Seven quantum particles joined as a ring of seven: bounds from springs

Seven distinguishable particles of mass 1, except that number 7 has mass 4, move in the three-dimensional continuum at zero total momentum. They are bonded along 12, 17, 23, 34, 45, 56, 67, and H = Σpᵢ²/2mᵢ + Σ_bonds v(r), with ħ = 1. Bound the ground-state energy E for v = ln r and v = r⁴.

Bounds are rounded outwards (lower ones down, upper ones up), and the constants in their formulas in the safe direction. Percentages come from the printed numbers.

If the kinetic energy is at least Σap², with each p conjugate to its bond, then E is at least the sum of the lowest levels e(a) of ap² + v. The naive split divides each particle's 1/2m equally among its bonds. Any springs kr²/2 on the bonds give a split that wastes nothing: if their ground state has ⟨r²⟩ = (3/2)D on a bond, then a = kD²/2 and p = Σₗ⟨rₗ·r⟩pₗ/⟨r²⟩ (optimized Hall–Post). In the tables D, a and e are rounded down in turn, and sums count each bond of a row. For k = 1 the normal modes' z = ω² solve (2z³ − 11z² + 16z − 5)(z³ − 7z² + 14z − 7) = 0, and are 0.429, 0.753, 1.76, 2.45, 3.31, 3.80, so Σω = ΣD ≈ 8.18.
bonds | naive a | D | a
12, 56 | 1/4 + 1/4 = 1/2 | 1.23839 | 0.76680
17, 67 | 1/4 + 1/16 = 5/16 | 0.97690 | 0.47716
23, 45 | 1/4 + 1/4 = 1/2 | 1.25003 | 0.78128
34 | 1/4 + 1/4 = 1/2 | 1.25179 | 0.78348

For v = ln r, scaling gives e(a) ≥ 1.04433 + (ln a)/2. The best springs obey k ∝ 1/D, solved by iteration (0.06 s) and rounded.
bond | naive e | e at k = 1 | tuned k | D | a | e
12 (×2) | 0.6977 | 0.9115 | 0.68 | 1.4749 | 0.7396 | 0.8935
17 (×2) | 0.4627 | 0.6743 | 1 | 1.0071 | 0.5071 | 0.7048
23 (×2) | 0.6977 | 0.9209 | 0.66 | 1.5293 | 0.7717 | 0.9147
34 | 0.6977 | 0.9223 | 0.65 | 1.5434 | 0.7741 | 0.9163
Summing over bonds gives E ≥ 4.4139 (naive), 5.9357 (k = 1) and 5.9423 (tuned k). Parabolas α + 0.439 kr²/2 that touch v lie above it, so envelope theory gives Σα + (3/2)Σω ≤ 0.3980 + 10.5635 × √0.439, and E ≤ 7.3971. A Gaussian with variances sD has ⟨H⟩ ≤ 2.6409/s + 3.5 ln s + 3.5914, so E ≤ 6.1057 at s = 0.755. Write it as exp(−ρ²/4s). Any function of this hyperradius ρ sees at most −0.58687∇² + 7 ln ρ − 6.3268 in 18 dimensions, the operator that reproduces those terms, so E ≤ 6.0735.
Thus 5.9423 ≤ E ≤ 6.0735. Relative to ⟨T⟩ = 3.5, the three splits fall short by 47%, 3.9% and 3.7%, and the envelope misses by 38%. Tuning the springs closes 5% of the gap left at k = 1.

For v = r⁴, scaling gives e(a) ≥ 3.79967 a^(2/3). The best springs obey k ∝ D, solved by iteration (0.05 s) and rounded.
bond | naive e | e at k = 1 | tuned k | D | a | e
12 (×2) | 2.393 | 3.18322 | 1 | 1.24881 | 0.77976 | 3.21899
17 (×2) | 1.749 | 2.32018 | 0.84 | 1.04935 | 0.46247 | 2.27231
23 (×2) | 2.393 | 3.22317 | 1 | 1.25299 | 0.78499 | 3.23336
34 | 2.393 | 3.22922 | 1 | 1.25404 | 0.78630 | 3.23696
Summing over bonds gives E ≥ 15.463 (naive), 20.68236 (k = 1) and 20.68628 (tuned k). Parabolas α + 3.83 kr²/2 that touch v lie below it, so envelope theory gives Σα + (3/2)Σω ≥ −5.878 + 12.030 × √3.83, and E ≥ 17.665. A Gaussian with variances sD has ⟨H⟩ ≤ 3.0078/s + 150.51 s², so E ≤ 20.948 at s = 0.215. Functions of its hyperradius see at most −0.66840∇² + 0.41809 ρ⁴ in 18 dimensions, so E ≤ 20.879.
Thus 20.68628 ≤ E ≤ 20.879. Relative to the best upper bound, the three splits fall short by 26%, 0.94% and 0.92%, and the envelope misses by 15%. Tuning the springs closes 2% of the gap left at k = 1.